Classical spins with off-diagonal terms on the diamond lattice, with J₁, Γ₂ and J₃

The infinite diamond lattice has sites (0,0,0), (1,1,1), repeated with periods (2,2,0), (2,0,2) and (0,2,2), with metric R² = x² + y² + z². Each site has a classical unit vector S in three dimensions, and each pair of class 1 has the energy J₁ S·S′, each pair of class 2 has the energy −Γ₂ n_αn_β(S_αS′_β + S_βS′_α) and each pair of class 3 has the energy J₃ S·S′. For the separation (x, y, z) from S to S′, n is the shortest integer vector along it, and α, β are the axes on which n is not zero.

class | R² | example | pairs per site
1 | 3 | (0,0,0) to (1,1,1) | 2
2 | 8 | (0,0,0) to (2,2,0) | 6
3 | 11 | (0,0,0) to (−3,1,1) | 6

Bound the ground-state energy per site, E₀, for (J₁, Γ₂, J₃) = (−3, −1, −1), (−1, −3, −1), (−4, −3, −1) and (6, −3, −1).

Decimal bounds are rounded outwards (lower ones down, upper ones up). Gaps come from the printed bounds.

The Luttinger–Tisza method relaxes |S| = 1 on every site to ⟨|S|²⟩ = 1 on average. The energy is then a quadratic form in Fourier modes, so E₀ ≥ min λ(k), where λ is the lowest eigenvalue of Λ = ½ Σ M e^(ik·r), summed over the separations r from one sublattice to another, with M the matrix of a bond S·MS′. Here k·r = ux + vy + wz, and the sublattices are those of (0,0,0) and (1,1,1). The nonzero upper entries are
Λ(1x,1y) = Λ(2x,2y) = 2Γ₂ sin 2u sin 2v
Λ(1x,1z) = Λ(2x,2z) = 2Γ₂ sin 2u sin 2w
Λ(1x,2x) = Λ(1y,2y) = Λ(1z,2z) = 2J₁(cos u cos v cos w − i sin u sin v sin w) + 2J₃(cos 3u cos v cos w + i sin 3u sin v sin w + cos u cos 3v cos w + i sin u sin 3v sin w + cos u cos v cos 3w + i sin u sin v sin 3w)
Λ(1y,1z) = Λ(2y,2z) = 2Γ₂ sin 2v sin 2w

Symmetric points of the zone, with some exact eigenvalues, are:
k₁ = (0°, 0°, 0°): −2J₁ − 6J₃ (×3), 2J₁ + 6J₃ (×3)
k₂ = (90°, 0°, 0°): 0 (×6)
k₃ = (90°, 45°, 0°): 0 (×6)
k₄ = (45°, 45°, 45°): J₁ − 2Γ₂ − 3J₃ (×2), J₁ + 4Γ₂ − 3J₃, 3J₃ − J₁ − 2Γ₂ (×2), 4Γ₂ + 3J₃ − J₁

For (−3, −1, −1), the largest singular value of M is 3 in class 1, 1 in class 2 and 1 in class 3, so term by term E₀ ≥ −2·3 − 6·1 − 6·1 = −18.
In floating point, λ = −12, 0, 0, −4 at the symmetric points. The least found is −12, at k₁. A grid of N steps along each reciprocal period misses at most B(2π/N)²/8, where B sums bounds on Λ's second derivatives in those phases. With B = 87/4, the grids N = 8, 64, 8192 (refined only where needed, in interval arithmetic) each have the least λ = −12, and so prove E₀ ≥ −13.7, −12.027, −12.0001, in 0.6 s.
Parallel spins along (0,−1,0) have energies per site, coupling by coupling, of (−6, 0, −6) and E = −12. So −12.0001 ≤ E₀ ≤ −12. Relative to the size of the upper bound, the gaps were 50% (terms) and 0.00083% (Luttinger–Tisza, all from the grid and rounding).

For (−1, −3, −1), the largest singular value of M is 1 in class 1, 3 in class 2 and 1 in class 3, so term by term E₀ ≥ −2·1 − 6·3 − 6·1 = −26.
Here λ = −8, 0, 0, −14 at the symmetric points. The least found is −14, at k₄. With B = 63/2, the grids N = 8, 64, 8192 each have the least λ = −14, and so prove E₀ ≥ −16.5, −14.038, −14.0001, in 0.9 s.
Collinear spins with periods (2,0,2), (0,2,2), (2,2,−4), pointing along [1,1,−1] at (0,0,0), (5,1,1); [−1,−1,1] at (1,1,1), (4,0,0), have energies (1, −12, −3) and E = −14. So −14.0001 ≤ E₀ ≤ −14. The gaps were 86% (terms) and 0.00071% (Luttinger–Tisza, all from the grid and rounding).

For (−4, −3, −1), the largest singular value of M is 4 in class 1, 3 in class 2 and 1 in class 3, so term by term E₀ ≥ −2·4 − 6·3 − 6·1 = −32.
Here λ = −14, 0, 0, −13 at the symmetric points. The least found is −14.2858, at k = (24.8°, 24.8°, 24.8°). With B = 279/8, the grids N = 8, 64, 8192 have the least λ = −14.2765, −14.2854, −14.2858, and so prove E₀ ≥ −17.0, −14.328, −14.2859, in 3 s. The eigenvector there is linearly polarized.
Coplanar spins, optimized in the 8-site cell with periods (2,0,2), (0,2,2), (4,6,−6) (directions not listed), have energies (−7.73813, −0.89447, −5.38796) and E ≤ −14.0205. So −14.2859 ≤ E₀ ≤ −14.0205. The gaps were 128% (terms) and 1.9% (Luttinger–Tisza).

For (6, −3, −1), the largest singular value of M is 6 in class 1, 3 in class 2 and 1 in class 3, so term by term E₀ ≥ −2·6 − 6·3 − 6·1 = −36.
Here λ = −6, 0, 0, −21 at the symmetric points. The least found is −21, at k₄. With B = 297/8, the grids N = 8, 64, 8192 each have the least λ = −21, and so prove E₀ ≥ −23.9, −21.045, −21.0001, in 1 s.
Collinear spins with periods (2,0,2), (0,2,2), (2,2,−4), pointing along [−1,−1,1] at (0,0,0), (5,1,1); [1,1,−1] at (1,1,1), (4,0,0), have energies (−6, −12, −3) and E = −21. So −21.0001 ≤ E₀ ≤ −21. The gaps were 71% (terms) and 0.00048% (Luttinger–Tisza, all from the grid and rounding).